Bounds on the spin states of a linear trimer of e_g ions with seven electrons

The cluster has six orbitals and seven electrons, with model parameters in eV:
- ions A, B and C: orbitals z² and x²−y² at ε = 0, with z² raised by 0.3; U = 4, J = 0.8
Each atom has Σ εᵢnᵢ + U Σ nᵢ↑nᵢ↓, plus Kanamori's (U − 5J/2)nᵢnⱼ − 2J Sᵢ·Sⱼ + J(c†ᵢ↑c†ᵢ↓cⱼ↓cⱼ↑ + h.c.) for each pair of its orbitals. The hopping −t Σσ (c†ᵢσ cⱼσ + h.c.) has t = 0.4 for A(z²)–B(z²) and B(z²)–C(z²); t = 0.2 for A(x²−y²)–B(x²−y²) and B(x²−y²)–C(x²−y²).

E(S) is this finite model's lowest energy with total spin S, measured from 12.1 eV, the rounded minimum without hopping. Which spin is lowest, and how much of the Hilbert space does a proof need?

Bounds are rounded outwards (lower ones down, upper ones up). Unless stated otherwise, differences and percentages come from the printed numbers.

Write n(s) for an atom with n electrons and spin s. The atomic multiplets used below are
- A, B and C: 1(1/2) at 0 and 0.3; 2(1) at 1.9; 2(0) at 3.446, 3.5 and 5.154; 3(1/2) at 8.3 and 8.6; 4(0) at 16.6

Sort the states of spin S into classes by the multiplet on each atom, merging classes that differ by a symmetry of the bond pattern. If a state's parts have lengths xₖ, then ⟨H⟩ ≥ Σ fₖxₖ² − 2Σ τₖₗxₖxₗ, where fₖ is class k's atomic energy and τₖₗ, for l < k, is the norm of the hopping between two classes. So this comparison matrix's lowest eigenvalue bounds E(S) from below. H also conserves the parity of the electron count in each of {A(z²), B(z²), C(z²)} and {A(x²−y²), B(x²−y²), C(x²−y²)}, so each parity sector can have its own matrix, and E(S) is at least the least of their bounds. Numerically a lowest state lies in (odd, even) for S = 1/2, 3/2 and 5/2. There the matrix has 48 classes for S = 1/2, 21 classes for S = 3/2 and two classes for S = 5/2, of which the table lists the main ones.

class | A B C | f | τ to earlier rows, S = 1/2 | τ to earlier rows, S = 3/2 | τ to earlier rows, S = 5/2 | x² at the bound, S = 1/2 | true weight
1 | 2(1) 3(1/2) 2(1) | 0 | – | – | – | 0.367 | 0.424
2 | 3(1/2) 2(1) 2(1) | 0 | 0.245 to 1 | 0.265 to 1 | 0.283 to 1 | 0.519 | 0.496
3 | 2(1) 3(1/2) 2(0) | 1.6 | 0.173 to 2 | 0.173 to 2 | no such state | 0.011 | 0.007
4 | 3(1/2) 2(0) 2(1) | 1.6 | 0.200 to 1, 0.100 to 3 | 0.224 to 1, 0.100 to 3 | no such state | 0.014 | 0.007
5 | 2(1) 3(1/2) 2(0) | 1.846 | 0.403 to 2, 0.232 to 4 | 0.403 to 2, 0.232 to 4 | no such state | 0.024 | 0.015
6 | 3(1/2) 2(0) 2(1) | 1.846 | 0.465 to 1, 0.232 to 3, 0.0649 to 5 | 0.520 to 1, 0.232 to 3, 0.0649 to 5 | no such state | 0.023 | 0.023
7 | 2(1) 3(1/2) 2(0) | 3.554 | 0.279 to 2, 0.161 to 4, 0.0936 to 6 | 0.279 to 2, 0.161 to 4, 0.0936 to 6 | no such state | 0.004 | 0.002
8 | 3(1/2) 2(0) 2(1) | 3.554 | 0.322 to 1, 0.161 to 3, 0.0936 to 5, 0.135 to 7 | 0.360 to 1, 0.161 to 3, 0.0936 to 5, 0.135 to 7 | no such state | 0.004 | 0.004
9 | 3(1/2) 1(1/2) 3(1/2) | 8.3 + 0.3 + 8.3 − 12.1 = 4.8 | 0.332 to 2, 0.173 to 4 | 0.283 to 2, 0.200 to 4 | no such state | 0.003 | 0.002
10 | 3(1/2) 3(1/2) 1(1/2) | 8.3 + 8.3 + 0.3 − 12.1 = 4.8 | 0.245 to 2, 0.141 to 4 | 0.200 to 2, 0.141 to 4 | no such state | 0.002 | 0.001
11 | 3(1/2) 3(1/2) 1(1/2) | 8.3 + 8.6 − 12.1 = 4.8 | 0.490 to 2, 0.283 to 4 | 0.400 to 2, 0.283 to 4 | no such state | 0.006 | 0.005
12 | 3(1/2) 1(1/2) 3(1/2) | 8.6 + 8.3 − 12.1 = 4.8 | 0.490 to 2, 0.283 to 4, 0.164 to 6, 0.114 to 8 | 0.400 to 2, 0.283 to 4, 0.164 to 6, 0.114 to 8 | no such state | 0.008 | 0.005
13 | 2(1) 4(0) 1(1/2) | 6.4 | 0.566 to 1, 0.283 to 3, 0.164 to 5, 0.114 to 7, 0.200 to 11 | 0.632 to 1, 0.283 to 3, 0.164 to 5, 0.114 to 7, 0.200 to 11 | no such state | 0.004 | 0.004
14 | 4(0) 1(1/2) 2(1) | 6.4 | 0.490 to 2, 0.283 to 4, 0.164 to 6, 0.114 to 8 | 0.490 to 2, 0.283 to 4, 0.164 to 6, 0.114 to 8 | no such state | 0.004 | 0.003
the rest | … | … | … | … | … | 0.007 | 0.002

With their entries unrounded, the whole matrices' lowest eigenvalues are at least −0.539, −0.549 and −0.283. Next, keep all states below a cut in f. Alone they give an upper bound. Keeping their coupling to the rest, whose own block is replaced by floors from its comparison matrix, gives a lower bound. For S = 1/2 the cuts keep 12, 36, 144 and 198 of 210 states. The last row is a verified diagonalization, and the others took 0.8 s in all.

method | E(1/2) | E(3/2) | E(5/2)
classes by charge alone | ≥ −1.077 | ≥ −0.972 | ≥ −0.566
classes by multiplet | ≥ −0.539 | ≥ −0.549 | ≥ −0.283
classes by multiplet and parity | ≥ −0.539 | ≥ −0.549 | ≥ −0.283
cut at 1 eV | [−0.539, −0.244] | [−0.549, −0.264] | [−0.283, −0.282]
cut at 3 eV | [−0.529, −0.289] | [−0.481, −0.292] | [−0.283, −0.282]
cut at 6 eV | [−0.425, −0.377] | [−0.409, −0.351] | [−0.283, −0.282]
cut at 10 eV | [−0.423, −0.421] | [−0.409, −0.408] | [−0.283, −0.282]
all states | [−0.4225, −0.4224] | [−0.4083, −0.4082] | [−0.2829, −0.2828]

For S = 1/2 the multiplet bound in the sector shown misses the last row's upper end by 0.1166 eV, or 28% of |E(1/2)|, which measures the gain from hopping. Making the true state's couplings between classes all negative accounts for 13% of the unrounded slack; that part is interference around loops of classes. The ground state is a doublet, and the quartet is 14.1 to 14.3 meV higher. Given its upper bound, the rows down to the cut at 6 eV already exclude the other spins shown. Comparing the bounds by multiplet and parity with each other would wrongly favour S = 3/2.

With every hopping scaled, the bound by multiplet and parity and a numerical eigenvector give these brackets.

factor | E(1/2) | E(3/2) | E(5/2) | width/|E(1/2)|
0.25 | [−0.0782, −0.0686] | [−0.084, −0.069] | [−0.07072, −0.07071] | 14%
0.5 | [−0.193, −0.153] | [−0.203, −0.147] | [−0.14143, −0.14142] | 26%
1.5 | [−1.051, −0.801] | [−1.024, −0.780] | [−0.54853, −0.54852] | 31%
2 | [−1.714, −1.273] | [−1.595, −1.235] | [−0.83138, −0.83137] | 35%